Stark shift of 1-bromo-2-methylpropane at 60 kV/cm

Treat 1-bromo-2-methylpropane (SMILES CC(C)CBr), with the dihedral Br–C–C–H near 55°, as a rigid rotor with principal axes a, b and c, ignoring nuclear spin and any torsion or inversion (whose tunnelling can average away a component of a real dipole). Its calculated dipole (B3LYP/def2-SVPD) is 2.16 D along the a axis, 0.55 D along the b axis and 0.21 D along the c axis. With no angular momentum about the field, a state is a function of the field's direction n = (x, y, z) in the frame (a, b, c). In GHz, with its rounded rotational constants, a coupling of 0.5034 per D·kV/cm and L = −i n×∇ on the unit sphere,

H = 7.42 L_x² + 1.38 L_y² + 1.22 L_z² − 65.2x − 16.6y − 6.3z.

Bound its lowest eigenvalue E, and how well 60 kV/cm orients the dipole. All claims are about this model, not about experiment.

Bounds, including derived ones and any figure marked "at least", are rounded outwards (lower ones down, upper ones up), and the field term's minimum is rounded down. Gaps and percentages come from the printed bounds.

The field term alone gives E ≥ −67.5744. To use the kinetic energy, take Barta's bound E ≥ min Hψ/ψ with ψ = exp(k·n). The linear part of this local energy is (2.6k_x − 65.2)x + (8.64k_y − 16.6)y + (8.8k_z − 6.3)z, and the rest is −7.42(n×k)_x² − 1.38(n×k)_y² − 1.22(n×k)_z². Cancelling the linear part, with k ≈ (25.1, 1.92, 0.716), proves E ≥ −897, worse than before. The better choice k = (4.3, 0.76, 0.29) has

Hψ/ψ ≈ −54.02x − 10.0336y − 3.748z − 0.8207x² + 7.9739xy + 3.4417xz − 23.1818y² + 3.2707yz − 29.802z².

Add 30.207(x² + y² + z² − 1), which is zero, and complete the squares:

29.39(x + 0.1357y + 0.05856z − 0.9191)² + 6.484(y + 0.2162z − 0.2085)² + 0.001146(z + 0.05142)² − 55.3149.

Done in exact fractions, this gives E ≥ −55.315.

From above, k = (4.8, 0.85, 0.32) has |⟨n⟩| = coth 2|k| − 1/(2|k|) = 0.8976495, with |k| = 4.885171, and energy (0.8976495/4.885171)(1.3·4.8² + 4.32·0.85² + 4.4·0.32² − 65.2·4.8 − 16.6·0.85 − 6.3·0.32). Hence E ≤ −54.309.

For a convergent ladder, keep the spherical harmonics up to J, and within the rest replace the field term by its minimum, about −67.5744. That lowers H and leaves only shell J + 1 coupled; higher shells lie above 1.22(J + 2)(J + 3) − 67.5744. At J = 0 the coupled levels solve E = −65.2²/[3(−64.97 − E)] − 16.6²/[3(−58.93 − E)] − 6.3²/[3(−58.77 − E)], and the bound is the least of all these.

J | lower | Ritz (upper) | gap/|E| | time
0 | −83 | 0 | 153% | 5 ms
1 | −79 | −37 | 77% | 6 ms
2 | −72 | −49 | 42% | 5 ms
3 | −62.9 | −52.9 | 18% | 6 ms
4 | −55.7 | −54.0 | 3.1% | 7 ms
5 | −54.41 | −54.28 | 0.24% | 8 ms
6 | −54.3336 | −54.3257 | 0.015% | 10 ms
7 | −54.32958 | −54.32915 | 0.00079% | 20 ms
8 | −54.329394 | −54.329376 | 3.3×10⁻⁵% | 20 ms
9 | −54.329388 | −54.329386 | 3.7×10⁻⁶% | 30 ms

So the exponentials miss E by 1.8% from below and 0.038% from above, and the ladder passes them at J = 5 and J = 6. Second-order perturbation theory, −(65.2²/2.6 + 16.6²/8.64 + 6.3²/8.8)/3 = −557, is too low by at least 500. Harmonic libration about the field, with quanta 12.92 and 15.52, gives half their sum less 67.5744, or −53.35, too high by at least 0.97. Taken alone, the dipole along a gives [−52.841, −52.840], the dipole along b gives [−7.1442, −7.1441] and the dipole along c gives [−1.3720, −1.3719]; their sum is too low by at least 7.0.

E is concave in the field, and its slope against the relative field is −√(65.2² + 16.6² + 6.3²)⟨cos⟩, for the angle between dipole and field. At 59.4 and 60.6 kV/cm it is at least −53.72466 and −54.93447, against at most −54.32938 midway. So (−53.72466 + 54.32938)/0.01 ≤ √(65.2² + 16.6² + 6.3²)⟨cos⟩ ≤ (−54.32938 + 54.93447)/0.01, and for 1-bromo-2-methylpropane ⟨cos⟩ lies in [0.89489, 0.89545]. The last Ritz state has ⟨n⟩ = (0.882, 0.157, 0.059), uncertified, for a dipole along (0.965, 0.246, 0.093). The next eigenvalue of this H, 2.6 above E without a field, lies in [−36.95033, −36.95029] by the last row's matrices, which is 17.3790 to 17.3791 above it.

Gaps and ratios use the printed bounds unless stated. Intermediate decimals and uncertified values are each rounded from full precision. The comparisons with E use the table's best bounds, which are tighter than the worked exponentials'.